An electron in a plane with charges 1 and −2 at a separation of 1: bounding the mean square distance from the axis from both sides by a moment bootstrap

An electron moves in the xz plane around two fixed point charges on the z axis: A, of charge 1, at z = −0.5, and B, of charge −2, at z = 0.5. Its distances are a from A and b from B. E is the ground-state energy. In atomic units, without the constant Coulomb energy between A and B,
  H = −∇²/2 + V, with V = 2/b − 1/a.
Take it as known from a trial state that E ≤ −0.11378. The trial state's other means are not bounds, however. The task is to bound the mean square distance from the axis in the exact state, without a basis set.

Use the elliptic coordinates λ = a + b and μ = a − b, and let p = λ² − μ², so that λ ≥ 1, −1 ≤ μ ≤ 1 and V = 2λ/p + 6μ/p. The lowest state is unique and has no nodes, so it is a function of λ and μ. With Δ = ∇²,
  |∇λ|² = 4(λ² − 1)/p, |∇μ|² = 4(1 − μ²)/p, ∇λ·∇μ = 0, Δλ = 4λ/p, Δμ = −4μ/p.
The quantity to bound is the mean of O = −1/4 + λ²/4 + μ²/4 − λ²μ²/4. In the trial state, which comes from a large variational calculation, this mean is about 0.393 (computed).

Let ψ be the lowest state, ⟨X⟩ the mean of X with weight |ψ|², and g = ∇ ln ψ. For any function f, ⟨f(H − E)⟩ = 0, which after integrating by parts reads
  ⟨f|g|²/2 + f(V − E) − Δf/4⟩ = 0.
For any vector field Y, integrating by parts gives
  ⟨Y·g + div Y/2⟩ = 0,
where div(h∇v) = ∇h·∇v + hΔv. Here Y and ∇f must stay bounded near the charges, have no jumps, and grow at most like a power, so that no boundary term is left. The bootstrap keeps a few of these identities, forgets that they come from a wave function, and allows any probability distribution of the configuration and of g that satisfies them. The bound is the most extreme mean of any allowed distribution. An identity that this distribution already satisfies can't improve it alone. One that it violates may not either, if other distributions tie with it. To prove a bound, add the identities with multipliers, so that f and Y become sums. Completing the square in g gives
  ⟨f(V − E) − Δf/4 + div Y/2 − |Y|²/(2f)⟩ ≤ 0, provided that f ≥ 0.
As f ≥ 0, this stays true with E raised to −0.11378. Call the function in these brackets U. Then if O + U ≥ C everywhere, ⟨O⟩ ≥ C, and if O − U ≤ C everywhere, ⟨O⟩ ≤ C. “Proved” means that this was verified rigorously for all configurations by Bernstein subdivision. Proved bounds are rounded outwards. Limits are for ε → 0⁺, and a vanishing probability can still add to a mean that is large there. The distributions are rounded, so they meet even the kept identities only to within about 3% of their terms.

Each round scans a list of 27 simple identities for single additions, taking each f with its matching Y. It also looks for groups, by adding all the identities up to some degree and, if they gain, dropping the least useful in turn. It sets aside additions that gain too little, are numerically doubtful, or would bring more than 6 new identities or 14 in all. Of the rest it keeps the one with the largest estimate of ln(old gap/new gap)/(n + 1), even if another has a better bound. Here n is the number of identities added, and the gap is to the trial state's mean of O. Any other additions shown are picked afterwards, and only if their bounds are worse and don't nearly tie. The tests on the distributions also come afterwards, and play no part in the choice.

First the lower bound. Start with (1) and (2):
  (1) f = 1: ⟨|g|²⟩/2 + 2⟨λ/p⟩ + 6⟨μ/p⟩ − E = 0.
  (2) Y = ∇λ: ⟨∇λ·g⟩ + 2⟨λ/p⟩ = 0.
These alone give nothing beyond the range of O itself (computed).

Round 1. Some of the candidate identities:
  (3) Y = ∇μ: ⟨∇μ·g⟩ − 2⟨μ/p⟩ = 0.
  (4) f = μ: ⟨μ|g|²⟩/2 + ⟨μ/p⟩ + 2⟨λμ/p⟩ + 6⟨μ²/p⟩ − E⟨μ⟩ = 0.
  (5) f = λ: ⟨λ|g|²⟩/2 − ⟨λ/p⟩ + 2⟨λ²/p⟩ + 6⟨λμ/p⟩ − E⟨λ⟩ = 0.
  (6) Y = λ∇μ: ⟨λ∇μ·g⟩ − 2⟨λμ/p⟩ = 0.
  (7) f = λμ: ⟨λμ|g|²⟩/2 + 2⟨λ²μ/p⟩ + 6⟨λμ²/p⟩ − E⟨λμ⟩ = 0.
  (8) Y = λ²∇μ: ⟨λ²∇μ·g⟩ − 2⟨λ²μ/p⟩ = 0.
  (9) Y = μ∇μ: ⟨μ∇μ·g⟩ + 2⟨1/p⟩ − 4⟨μ²/p⟩ = 0.
Adding identities to those kept so far would give (computed):
  (3), (4), (5), (6), (7) and (8): ⟨O⟩ ≥ 0.12
  (6): no gain (meaning under about 1% of what is left to gain)
  (9): no gain
  (3): no gain
Keep (3), (4), (5), (6), (7) and (8). Leaving one of them out would give, for example (computed):
  (3), (4), (5), (6) and (7) alone: ⟨O⟩ ≥ 0.04
  (3), (4), (5), (6) and (8) alone: ⟨O⟩ ≥ 0.02
With f = 0.527 + 0.18λ − 0.4μ + 0.14λμ and Y = 0.825∇λ + (1.6 − 1.1λ + 0.5λ²)∇μ, ⟨O⟩ ≥ 0.11 is proved.
One more round was tried, but did not end in a better proved bound.

Now the upper bound. Start with (1) and (2).
No bound is found with these alone, so the search first adds (10) and (11):
  (10) f = λ³: ⟨λ³|g|²⟩/2 + 6⟨λ/p⟩ − 9⟨λ³/p⟩ + 2⟨λ⁴/p⟩ + 6⟨λ³μ/p⟩ − E⟨λ³⟩ = 0.
  (11) Y = λ³∇λ: ⟨λ³∇λ·g⟩ + 8⟨λ⁴/p⟩ − 6⟨λ²/p⟩ = 0.
With f = 0.079λ³ − 0.02 and Y = (0.24 + 0.018λ³)∇λ, ⟨O⟩ ≤ 2.35 is proved.

Round 1. Some of the candidate identities:
  (12) Y = μ∇λ: ⟨μ∇λ·g⟩ + 2⟨λμ/p⟩ = 0.
Adding identities to those kept so far would give (computed):
  (3): ⟨O⟩ ≤ 1.33
  (4) and (12): ⟨O⟩ ≤ 2.18
Keep (3). With f = 0.8 + 0.1λ³ and Y = (0.8 + 0.0235λ³)∇λ + 1.3∇μ, ⟨O⟩ ≤ 1.37 is proved.
The allowed distribution with the largest ⟨O⟩ is about this one (computed), which no wave function has:
  probability 0.5 at λ = 3.7, μ = −0.4 (1.7 from A), with g = −0.339∇λ − 0.222∇μ
  probability 0.35 at λ = 1.95, μ = −1 (on the axis, 0.48 from A), with g = −0.632∇λ − 0.843∇μ
  probability 0.15 at λ = 1, μ = −0.77 (between A and B, 0.12 from A), with g = −0.915∇λ − 1.44∇μ
  probability 26ε³ at λ = 1/ε + 1, μ = 0 (far away, in the midplane), with g = −0.235∇λ

Round 2. Some of the candidate identities, tested on this distribution with E = −0.11378:
  (13) Y = λ∇λ: ⟨λ∇λ·g⟩ + 4⟨λ²/p⟩ − 2⟨1/p⟩ = 0.
    Here the left side is −4.08 + 5.40 − 1.06 ≈ 0.26.
  (9) as above.
    Here the left side is 0.68 + 1.06 − 1.40 ≈ 0.34.
  (14) Y = λ²μ∇λ: ⟨λ²μ∇λ·g⟩ + 6⟨λ³μ/p⟩ − 4⟨λμ/p⟩ = 0.
    Here the left side is 6.8 − 11.8 + 2.3 ≈ −2.7.
  (5) as above.
    Here the left side is 1.58 − 0.75 + 2.70 − 3.49 + 0.31 ≈ 0.35.
Adding identities to those kept so far would give (computed):
  (13): ⟨O⟩ ≤ 1.30
  (9): ⟨O⟩ ≤ 1.25
  (14): ⟨O⟩ ≤ 1.02
  (5) and (13): ⟨O⟩ ≤ 1.25
Keep (14). With f = 0.14 + 0.107λ³ and Y = (0.07 + 0.0255λ³ − 0.17λ²μ)∇λ + 0.4∇μ, ⟨O⟩ ≤ 1.04 is proved.
The allowed distribution with the largest ⟨O⟩ is about this one (computed), which no wave function has:
  probability 0.444 at λ = 3.3, μ = −0.3 (1.5 from A), with g = −0.387∇λ − 0.1∇μ
  probability 0.37 at λ = 2.3, μ = −1 (on the axis, 0.65 from A), with g = −0.887∇λ − 0.277∇μ
  probability 0.14 at λ = 1, μ = −0.83 (between A and B, 0.085 from A), with g = −0.958∇λ − 1.62∇μ
  probability 0.046 at λ = 1, μ = −0.86 (between A and B, 0.070 from A), with g = −0.979∇λ − 1.62∇μ
  probability 16ε³ at λ = 1/ε + 1, μ = 0 (far away, in the midplane), with g = −0.238∇λ

Round 3. Some of the candidate identities, tested on this distribution with E = −0.11378:
  (8) as above.
    Here the left side is −1.37 + 2.23 ≈ 0.86.
  (15) Y = μ²∇λ: ⟨μ²∇λ·g⟩ + 2⟨λμ²/p⟩ = 0.
    Here the left side is −1.37 + 1.30 ≈ −0.07.
  (16) Y = λ²∇λ: ⟨λ²∇λ·g⟩ + 6⟨λ³/p⟩ − 4⟨λ/p⟩ = 0.
    Here the left side is −13.8 + 18.9 − 3.8 ≈ 1.3.
  (4) as above.
    Here the left side is −1.44 − 0.62 − 1.53 + 3.18 − 0.07 ≈ −0.48.
  (5) as above.
    Here the left side is 2.72 − 0.96 + 3.06 − 4.59 + 0.28 ≈ 0.51.
  (13) as above.
    Here the left side is −5.10 + 6.12 − 1.51 ≈ −0.49.
  (12) as above.
    Here the left side is 1.50 − 1.53 ≈ −0.03.
Adding identities to those kept so far would give (computed):
  (8): ⟨O⟩ ≤ 0.97
  (15): no gain
  (16): ⟨O⟩ ≤ 1.01
  (4), (5) and (13): ⟨O⟩ ≤ 0.73
  (4) and (12): ⟨O⟩ ≤ 1.01
Keep (4), (5) and (13). Leaving one of them out would give, for example (computed):
  (4) and (5) alone: ⟨O⟩ ≤ 0.92
  (4) and (13) alone: ⟨O⟩ ≤ 0.88
With f = 2.086 + 0.4λ − 0.8μ + 0.0805λ³ and Y = (3.17 − 0.5λ + 0.019λ³ − 0.266λ²μ)∇λ + 3.7∇μ, ⟨O⟩ ≤ 0.74 is proved.
One more round was tried, but did not end in a better proved bound.

Together, 0.11 ≤ ⟨O⟩ ≤ 0.74.